Searching for the best lower bound from a fixed number of operators: 6 electrons in 5 orbitals of ketene with its C1–C2–O angle at 165°

Ketene (C₂H₂O, SMILES C=C=O, with its heavy atoms numbered from the left), with its C1–C2–O angle set to 165°. Bond lengths in Å: C1–C2 1.29; C2–O 1.16; C1–H5 1.07. We keep 6 electrons in 5 localized RHF/6-31G orbitals, and freeze the other 16. Filled in the mean field: 1 = σ(C1–H5), 2 = p(O), 3 = π(C1–C2). Empty: 4 = π*(C1–C2–O), 5 = σ*(C1–H5).

Let a_p and b_p remove an up and a down electron from orbital p, and E_pq = a_p†a_q + b_p†b_q. Then H = Σ h_pq E_pq + ½ Σ (pq|rs) (E_pq E_rs − δ_qr E_ps) is defined by these rounded integrals, with h_pq = h_qp and (pq|rs) = (qp|rs) = (rs|pq). Any others are set to zero. That can drop small repulsion integrals, apart from their mean field, which we add to h. With that and the rounding, this H is only a model of the active space. Energies are in millihartree.
h11 = −2567, h22 = −2227, h33 = −2246, h44 = −1929, h55 = −1646, h15 = −203, h23 = −98, h24 = 49, h34 = −42
(11|11) = 677, (11|22) = 198, (11|33) = 407, (11|44) = 363, (11|55) = 638, (22|22) = 702, (22|33) = 282, (22|44) = 402, (22|55) = 194, (33|33) = 472, (33|44) = 452, (33|55) = 396, (44|44) = 497, (44|55) = 354, (55|55) = 651
(12|12) = 2, (13|13) = 24, (14|14) = 19, (15|15) = 155, (23|23) = 15, (24|24) = 82, (34|34) = 124, (35|35) = 15, (45|45) = 13
(11|15) = 5, (11|23) = −25, (11|24) = −54, (11|34) = 100, (22|15) = 24, (22|23) = 17, (22|24) = 140, (22|34) = −83, (33|15) = 83, (33|23) = 2, (33|24) = −62, (33|34) = 22, (44|15) = 74, (44|23) = 20, (44|24) = −31, (44|34) = −40, (55|15) = −19, (55|23) = −24, (55|24) = −52, (55|34) = 99
(12|13) = −6, (12|14) = −5, (12|35) = −4, (12|45) = −4, (13|14) = 20, (13|25) = −4, (13|35) = 16, (13|45) = 15, (14|25) = −3, (14|35) = 14, (14|45) = 14, (15|23) = −7, (15|24) = −15, (15|34) = 33, (23|24) = −8, (23|34) = −39, (24|34) = −7, (25|35) = −3, (25|45) = −3, (35|45) = 14

E₀ is the lowest energy of this finite-basis H for 6 electrons with total spin 0. ⟨H⟩ is linear in the moments γ_pq = ⟨E_pq⟩ and Γ(pq|rs) = ⟨E_pq E_rs⟩ − δ_qr γ_ps, the spin-free one- and two-electron reduced density matrices (RDMs). As H is real, we can take the state to be real, with γ_pq = γ_qp and Γ(pq|rs) = Γ(rs|pq) = Γ(qp|sr). Minimizing ⟨H⟩ over all values of the moments that meet a chosen set of necessary conditions is a semidefinite program, and gives a lower bound (the variational 2-RDM method, or bootstrap).

Our operators are the excitations E_pq, the triplet excitations M_pq = √6 b_p†a_q, the singlet pairs S_pq = b_q a_p + b_p a_q, the triplet pairs T_pq = √6 a_q a_p, the hole pairs S† and T†, and c_p = √2 a_p and c†. The square roots only clear fractions. Averaging a state over all directions of its spin leaves γ and Γ unchanged, so we always do so, for trial states too. Then γ and Γ determine the averages of our operators' products. Normal ordering gives
⟨E_pq†E_rs⟩ = δ_pr γ_qs + Γ(qp|rs)
⟨M_pq†M_rs⟩ = 3δ_pr γ_qs − Γ(qp|rs) − 2Γ(qs|rp)
⟨S_pq†S_rs⟩ = Γ(pr|qs) + Γ(ps|qr)
For holes, add 2δ_pq w_rs + 2δ_rs w_pq − δ_ps w_rq − δ_rq w_ps to each Γ(pq|rs), where w = δ − γ.

The N-representability conditions that we impose are:
- Sum rules, two for the number of electrons and one for the total spin: Σ γ_pp = 6, Σ_r Γ(pq|rr) = 5γ_pq and Σ_r Γ(pr|rq) = −γ_pq.
- Box bounds: 0 ≤ γ_pp ≤ 2, 0 ≤ Γ(pp|qq) ≤ 4, and any other γ is within ±1 and Γ within ±2.
- ⟨A†A⟩ ≥ 0 for each single operator A above.
- The square O†O has ⟨O†O⟩ ≥ 0 for every real combination O of the operators in a chosen basis, so that their moment matrix ⟨A†B⟩ is positive semidefinite. It has a block for each type of operator, and the constant 1 counts as type E. Complete blocks give the P (S, T), Q (S†, T†) and G (E, M) conditions.

This H is small enough to diagonalize, so we do that first. To make a trial state, we take the main kets of the exact lowest state, and optimize and round their amplitudes. This trial state, which we don't normalize, gives an upper bound. In its kets, pq creates the singlet pair a_p†b_q† + a_q†b_p†, and pp creates a_p†b_p†.
ψ = 200|11 22 33⟩ − 30|11 22 44⟩ − 17|22 33 55⟩ − 11|11 33 44⟩ − 5|11 22 34⟩ − 5|11 23 44⟩ + 3|13 22 45⟩ + 3|22 44 55⟩ + 2|15 24 33⟩ − 2|22 33 44⟩ − |11 22 55⟩ + |14 25 33⟩ − |15 22 34⟩ + |33 44 55⟩
Its energy is U ≈ −8802.670, and its correlation energy, counted from its first ket, is 40. The orbitals hold 1.98, 1.99, 1.95, 0.06 and 0.02 electrons. By the gap we mean U minus the lower bound, and by a gain or loss a rise or fall of the lower bound. We also solve with complete blocks beforehand, and use that bound and E₀ to judge our progress and decide when to stop.

We start with the operators that come nearest to annihilating ψ, those whose ⟨A†A⟩ in ψ is under 0.1 times its average over all states with this number and spin:
Block E: all but the constant, E11, E22, E33, E41, E42, E43, E51, E52 and E53
Block M: all but M41, M42, M43, M51, M52, M53 and M54
Block S: all but S11, S12, S13, S22, S23 and S33
Block S†: all but S33†, S35†, S44†, S45† and S55†
Block T: all but T12, T13 and T23
Block T†: all but T35† and T45†
Block c: c4, c5
Block c†: c1†, c2†, c3†
The bound is then −9859.

We may add 9 operators, and want the smallest gap. We first choose them greedily. At each step we look for single operators or small groups that would rule out the current minimizer, and shortlist them, mainly by cheap estimates that use ψ. We try each candidate by solving again, and keep the one that raises the bound most per operator. Those that we show or work through are picked afterwards: the winner, and a sample that favours large gains and violations. Choices are made before rounding, and ties or very near ties are broken arbitrarily. Gains, losses and computed bounds follow from the rounded gaps, so a very small gain or loss shows as zero. Moments, matrix entries, weights and other diagnostics are each rounded from unrounded values, so they can disagree in the last digits, or show as zero when small. Numbers are computed in floating point unless they are called proved. Proved bounds are rounded outwards, and the windows between them come from the printed numbers, as do percentages. By the minimizer we mean the optimal moments, taken near their analytic centre if they aren't unique.

The dual solution is a certificate: it writes ⟨H⟩ as the bound plus nonnegative terms, such as weighted squares. A term's slack is its value in ψ, so the slacks add up to the gap and show where the bound, or ψ, falls short. In a tight certificate, an operator's square can therefore have a large weight only if the operator nearly annihilates ψ. A certificate's split into squares isn't unique, so squares that we quote in different places can come from different splits.

Step 1. The gap is 1056. We try 37 candidates, and show 14.
Terms with most slack, taking at most one from each block: 155(2 + Γ(15|15)) has 284; 124(2 + Γ(34|34)) has 212.
(a) The minimizer has Γ(14|14) = −2 (−0.02 in ψ; coefficient 19 in ⟨H⟩, counting every term with this moment), Γ(11|11) = 2 and Γ(44|44) = 0. For O = S44 + 0.6 S11,
⟨O†O⟩ = 2Γ(44|44) + 0.72Γ(11|11) + 2.4Γ(14|14) = 0.00 + 1.44 − 4.80 = −3.36, against 1.5 in ψ.
Adding S11 would constrain Γ(15|15) and Γ(14|14), whose box-bound terms have slack 284 + 38 = 322. It gains 330.
(b) The minimizer has Γ(24|34) = 2 (0.05 in ψ; coefficient −14 in ⟨H⟩), Γ(22|33) = 4 and Γ(23|32) = −2. For O = S44 − 0.8 S23,
⟨O†O⟩ = 2Γ(44|44) + 0.64[Γ(22|33) + Γ(23|32)] − 3.2Γ(24|34) = 0.00 + 1.28 − 6.40 = −5.12, against 1.2 in ψ.
Adding S23 would constrain Γ(24|34), Γ(25|35) and Γ(22|34), whose box-bound terms have slack 27 + 12 + 1 = 40. It gains 45.
Gains from other candidates: E33 → 6; E41 → 110; E42, E43 and E51 → 869; E51 → 468; M41 → 267; M42 → 209; M43 → 344; M51 → 392; M52 → 64; S45† → 137; T13 → 4; c3 → 4.
We keep E51, which moves an electron from σ(C1–H5) to σ*(C1–H5).

Step 2. The gap is 588. We try 37 candidates, and show 10.
Terms with most slack: 124(2 + Γ(34|34)) has 212; 82(2 + Γ(24|24)) has 155; 28(2 + Γ(14|35)) has 55.
(a) The minimizer has Γ(24|34) = 2 (0.05 in ψ; coefficient −14 in ⟨H⟩) and Γ(24|24) = −2 (−0.11 in ψ; coefficient 82 in ⟨H⟩). For A = M24, B = M34 and C = M42,
⟨A†A⟩ = 3γ44 − 2Γ(22|44) − Γ(24|42) = 0.00
⟨A†B⟩ = −2Γ(23|44) − Γ(24|43) = 0.00, ⟨B†B⟩ = 3γ44 − 2Γ(33|44) − Γ(34|43) = 0.01
⟨A†C⟩ = −3Γ(24|24) = 6, ⟨B†C⟩ = −3Γ(24|34) = −6, ⟨C†C⟩ = 3γ22 − 2Γ(22|44) − Γ(24|42) = 5.91
So O = A − B − C has ⟨O†O⟩ = −18, against 5.1 in ψ.
Adding M42 would constrain Γ(24|24), Γ(24|34), Γ(14|25) and Γ(11|24), whose box-bound terms have slack 155 + 27 + 12 + 2 = 196. It gains 195.
(b) The minimizer has Γ(24|34) = 2 (0.05 in ψ; coefficient −14 in ⟨H⟩) and Γ(34|34) = −2 (−0.29 in ψ; coefficient 124 in ⟨H⟩). For A = M24, B = M34 and C = M43,
⟨A†A⟩ = 3γ44 − 2Γ(22|44) − Γ(24|42) = 0.00
⟨A†B⟩ = −2Γ(23|44) − Γ(24|43) = 0.00, ⟨B†B⟩ = 3γ44 − 2Γ(33|44) − Γ(34|43) = 0.01
⟨A†C⟩ = −3Γ(24|34) = −6, ⟨B†C⟩ = −3Γ(34|34) = 6, ⟨C†C⟩ = 3γ33 − 2Γ(33|44) − Γ(34|43) = 5.87
So O = A − B + C has ⟨O†O⟩ = −18, against 4.0 in ψ.
Adding M43 would constrain Γ(34|34), Γ(14|35), Γ(24|34) and Γ(11|34), whose box-bound terms have slack 212 + 55 + 27 + 4 = 298. It gains 300.
(c) The minimizer has Γ(24|34) = 2 (0.05 in ψ; coefficient −14 in ⟨H⟩), γ33 = 1.98, γ44 = 0.03, Γ(24|42) = −0.02 and Γ(34|43) = 0.01. For O = E24 − 0.6 E43,
⟨O†O⟩ = [γ44 + Γ(24|42)] + 0.36[γ33 + Γ(34|43)] − 1.2Γ(24|34) = 0.01 + 0.72 − 2.40 = −1.67, against 0.65 in ψ.
Adding E43 would constrain Γ(34|34) and Γ(24|34), whose box-bound terms have slack 212 + 27 = 239. It gains 250.
Gains from other candidates: M42, M43 and M51 → 472; S33 → 240; S44† → 227; T13 → 39; T45† → 49; c2 → 2; c2 and c3 → 5.
We keep M43, which moves an electron from π(C1–C2) to π*(C1–C2–O) and flips its spin. To see why M34 and M43 go together, note that M34|11 22 44⟩ = −M43|11 22 33⟩. These kets have amplitudes −30 and 200 in ψ, so they cancel in M34 − 0.15 M43. Its square averages to 0.0050 in ψ, against 0.14 for M34 alone. The new certificate has M43 in the square of M34 + 0.34 M15 − 0.27 M43 − 0.11 M24 + …, with weight 77, and its cross terms with M43 supply all of the coefficient 124 of Γ(34|34) in ⟨H⟩.

In tables, O combines the new operators, and perhaps some already in the basis, so that its square has a negative average at the minimizer.

Steps 3 to 9, showing only what we keep:
step | gap | add | O | ⟨O†O⟩ | in ψ | gain
3 | 288.1 | S44† | S11† + 0.6 S44† | −3.5 | 1.4 | 194.9
4 | 93.2 | M53 | M35 − 0.6 M53 | −5.2 | 2.1 | 48.2
5 | 45.0 | M51 | M24 + 0.5 M51 | −2.6 | 1.5 | 20.3
6 | 24.71 | E43 | E15 + E34 + 0.3 E43 + 0.3 E51 | −0.22 | 0.11 | 7.83
7 | 16.88 | S55† | S11† + 0.1 S55† | −0.043 | 0.0014 | 4.30
8 | 12.58 | S11 | S55 + 0.1 S11 | −0.047 | 0.0011 | 3.59
9 | 8.99 | E42 | E15 − 0.8 E24 + 0.2 E51 − 0.16 E42 | −0.030 | 0.045 | 3.00

With 9 operators added, the bound is −8808.66 and the gap is 5.99.

Later choices can make earlier ones redundant, so we next try swaps. We take out each of the added operators in turn, try up to 20 likely others in its place, and list the best of them. For up to seven rounds we make the best swap, unless it gains very little. After the first round, a table may show only the best swap and a random sample of the others.

Swap 1. The gap is 5.99.
Slack in each block or other part of the certificate, leaving out any that rounds to zero: E 2.2, M 2.2, S 0.1, S† 1.0, T† 0.5.
take out | gap without it | put in | gap then
E42 | 8.99 | S33† | 7.80
E43 | 16.27 | M41 | 14.75
E51 | 11.96 | S33† | 10.72
M43 | 22.90 | S33† | 11.64
M51 | 20.04 | S45† | 7.02
M53 | 35.3 | S33† | 5.31
S11 | 10.08 | S33† | 8.85
S44† | 21.03 | M42 | 14.75
S55† | 10.60 | S33† | 8.86
Without M53, the minimizer has Γ(35|35) = −2 (−0.01 in ψ; coefficient 15 in ⟨H⟩), γ33 = 1.95, γ55 = 0.02, Γ(33|33) = 1.94 and Γ(55|55) = 0.02. For O = S33† + 0.6 S55†,
⟨O†O⟩ = [4 − 4γ33 + 2Γ(33|33)] + 0.36[4 − 4γ55 + 2Γ(55|55)] + 2.4Γ(35|35) = 0.08 + 1.43 − 4.80 = −3.29, against 1.5 in ψ.
We swap M53 for S33†.

Swap 2. The gap is 5.31.
Terms with most slack: the square of E13 + 0.52 E54 − 0.46 E31 − 0.43 E45 + … with weight 62 has 1.2; the square of M22 + 0.86 M34 + 0.57 M15 + 0.42 M44 + … with weight 54 has 0.7; the square of S15† − 0.62 S11† + 0.6 S34† − 0.5 S33† + … with weight 89 has 0.42.
The off-diagonal moments that lower the minimizer's energy most, relative to ψ, are Γ(15|33) = −0.021 (0.001 in ψ; coefficient 166 in ⟨H⟩), Γ(15|34) = −0.09 (−0.05 in ψ; coefficient 66 in ⟨H⟩), Γ(24|24) = −0.134 (−0.107 in ψ; coefficient 82 in ⟨H⟩) and Γ(22|24) = −0.009 (−0.001 in ψ; coefficient 280 in ⟨H⟩).
take out | gap without it | put in | gap then
E42 | 8.20 | S45† | 6.89
E43 | 19.86 | S45† | 14.31
M51 | 20.32 | S45† | 5.16
S33† | 35.3 | S33 | 5.40
S44† | 20.88 | M42 | 14.73
Without M51, the minimizer has Γ(14|25) = 2 (0.00 in ψ; coefficient −6 in ⟨H⟩). For A = S12† and B = S45†,
⟨A†A⟩ = 2 − γ11 − γ22 + Γ(11|22) + Γ(12|21) = 0.00
⟨A†B⟩ = Γ(14|25) + Γ(15|24) = 2.05, ⟨B†B⟩ = 2 − γ44 − γ55 + Γ(44|55) + Γ(45|54) = 1.93
So O = A − 0.6B has ⟨O†O⟩ = −1.8, against 0.66 in ψ.
We swap M51 for S45†.

Swap 3. The gap is 5.16.
take out | gap without it | put in | gap then
E42 | 7.53 | M51 | 6.89
E43 | 14.70 | M41 | 13.95
E51 | 10.47 | M51 | 10.00
M43 | 6.25 | S13 | 5.83
S11 | 8.01 | M51 | 7.56
S33† | 35.4 | S33 | 5.59
S44† | 20.92 | M42 | 15.46
S45† | 20.32 | M51 | 5.31
S55† | 53.5 | M53 | 13.34
These swaps would gain very little, if anything, so we stop.

A greedy search favours the blocks that it has already opened. So for each block that lacks more than 5 operators at the start, we also try filling it first, and using the others only once it stops gaining. In both stages we undo any last steps that gain little per operator. These are the operators picked, with the gap after each:
Block E first: E51 → 588; E43 → 338; E42 → 187.2; E41 → 88.9; E53 → 47.4; E11 and E33 → 40.2; the constant → 38.2; M43 → 25.28.
Block M first: M51 → 664; M43 → 406; M41 → 235.5; M42 → 85.5; M53 → 39.1; M52 → 36.1; E51 → 27.43; S44† → 18.83; E43 → 12.98.
Block S first: S11 → 726; S33 → 472; S22 → 316; S13 → 207.0; S23 → 167.1; S12 → 143.3; E51 → 33.1; E43 → 22.64; S44† → 14.29.
We also try a beam search, with a tighter shortlist. It extends each basis by only its most promising candidates, and keeps the best four such bases of each size, counting those with equal gaps as one. It ends with the same operators as the greedy search.

We can also work downwards, by completing blocks and then repeatedly dropping the new operators that the certificate needs least, until few enough are left:
blocks completed | new operators | gap with them all | left after pruning | gap
all | 38 | 1.648 | E11, E33, E42, E43, E51, M43, S44†, S45†, S55† | 34.6
We also try completing block E, but even that doesn't beat the greedy choice, so we don't prune it.

The best choice that we kept is E42, E43, E51, M43, S11, S33†, S44†, S45† and S55†, with a gap of 5.16 against the greedy 5.99. It has 7 operators in common with the greedy choice.

Completing every block, which gives all of P, Q and G, would leave a gap of 1.648. Adding the T1 and T2 conditions as well, ⟨O†O + OO†⟩ ≥ 0 for every cubic O, would leave 0.237.

The sum-of-squares certificate for the conditions that we chose, rounded to rational numbers and verified in exact arithmetic, proves E₀ ≥ −8807.83. These are some of its main squares:
weight | operator | slack
271 | S22† + 0.38 S24† + 0.26 S23† + 0.06 S44† + … | 0.04
164 | E15 + 0.27 E34 − 0.17 E24 + 0.11 E51 + … | 0.3
157 | S11† + 0.12 S33† + 0.1 S55† + 0.09 S34† + … | 0.2
138 | S55 − 0.47 S15 + 0.09 S11 + 0.06 S34 + … | 0.2
94 | M22 + 0.76 M34 + 0.59 M44 + 0.31 M32 + … | 0.3
57 | S33† − 0.34 S23† + 0.25 S24† + 0.16 S44† + … | 0.2
Note that S22†|11 33 44⟩ = S44†|11 22 33⟩. These kets have amplitudes −11 and 200 in ψ, so they cancel in S22† + 0.055 S44†. Its square averages to less than 0.00001 in ψ, against 0.012 for S22† alone.
Note that E15|22 33 55⟩ = E51|11 22 33⟩. These kets have amplitudes −17 and 200 in ψ, so they cancel in E15 + 0.085 E51. Its square averages to 0.0017 in ψ, against 0.016 for E15 alone.
Note that S11†|22 33 55⟩ = S55†|11 22 33⟩. These kets have amplitudes −17 and 200 in ψ, so they cancel in S11† + 0.085 S55†. Its square averages to 0.00048 in ψ, against 0.029 for S11† alone.

With the trial state, we have proved −8807.83 ≤ E₀ ≤ −8802.66, a window of 5.17, or 13% of ψ's correlation energy. Our earlier diagonalization gave E₀ ≈ −8802.90, so the lower bound is off by 4.93 and the upper by 0.24.